Saturation field of competing exchange on the kagome lattice with centred hexagons, J = (0.4, −1)

Spins 1/2 sit on the infinite kagome lattice with centred hexagons. Its 2D cell has four sites (A1 to A3, B), and A2(0,1) is A2 shifted by (0,1) cells. Each cell's twelve bonds form two symmetry classes:
class 1, J₁ = 0.4: A1–A2, A1–A2(0,1), A1–A3, A1–A3(−1,1), A2–A3, A2–A3(−1,0) (making a connected net)
class 2, J₂ = −1: A1–B, A1–B(−1,0), A2–B(−1,0), A2–B(0,−1), A3–B, A3–B(0,−1) (spokes, making a connected net)
H = Σ J Sᵢ·Sⱼ − h Σ Sᶻᵢ counts each bond once, with ħ = 1. Bound h*, the least h at which the fully polarized state is a ground state.

Bounds are rounded outwards (lower ones down, upper ones up). Gaps come from the printed bounds.

Let p₁, p₂ average the singlet projector Π = 1/4 − S·S by class, and n average ν = 1/2 − Sᶻ. A cell's energy exceeds the polarized state's by −2.4 p₁ + 6p₂ + 4hn. Since 0 ≤ Πᵢⱼ ≤ νᵢ + νⱼ, and the antiferromagnetic couplings sum to 1.6 at A1 and 0 at B, h* ≤ 1.6.

Give a magnon, or one flipped spin, the amplitudes u = 0, 1, −1, 0 on A1, A2, A3, B in every cell. A bond's Π is then (Δu)²/2, and by class Σ(Δu)² is 4 × 1² + 2 × 2² = 12 and 4 × 1² = 4. So h* ≥ (0.4 × 12 − 4)/(2 × 2) = 1/5 = 0.2.

This optimized state lies below the polarized one for h under its entry, by interval arithmetic.
state | h* ≥
one magnon, with Bloch phases (120°, −120°) per cell | 0.419
A search for compact bound states of two, three or four magnons found none that beats one magnon.

Spread the coefficients of −2.4 p₁ + 6p₂ + 4hn over a cluster to make an operator W, perhaps with added terms whose weights cancel over equivalent places. If W ≥ 0, then summing its symmetry copies shows that no state lies below the polarized one, so h* ≤ h. Here is one of 12 clusters tried with tuned weights, the best trade-off of bound and simplicity in its size range:
I, a class-1 triangle with one of its nine neighbours: A1, A2, A3, B
The table has the best h at which a search by Newton's method certified each, to 0.001, with the number of free weights in brackets.
cluster | sites | equal weights | tuned weights | added pair terms | added three-site terms | gap relative to 0.419 | seconds
I | 4 | 1.093 | 0.420 (2) | 0.420 (4) | 0.420 (5) | 0.24% | 0.2

At h = 0.42, number the sites of I from 1 to 4 and share out these weights evenly:
Π, class 1, total −2.4: −0.723 over 1–2, 2–3; −1.677 over 1–3
Π, class 2, total 6: 6 over 1–4, 3–4
ν, A sites, total 1.26: 0.717 over 1, 3; 0.543 over 2
ν, B sites, total 0.42: 0.42 over 4
With 1 to 4 flipped spins, W's lowest levels are 0.00058, 0.34, 0.68, 1.7. Interval Cholesky factorization proves W ≥ 0.00057 outside the polarized state, where it vanishes, so h* ≤ 0.42.

So 0.419 ≤ h* ≤ 0.420. The two sides are only 0.001 apart.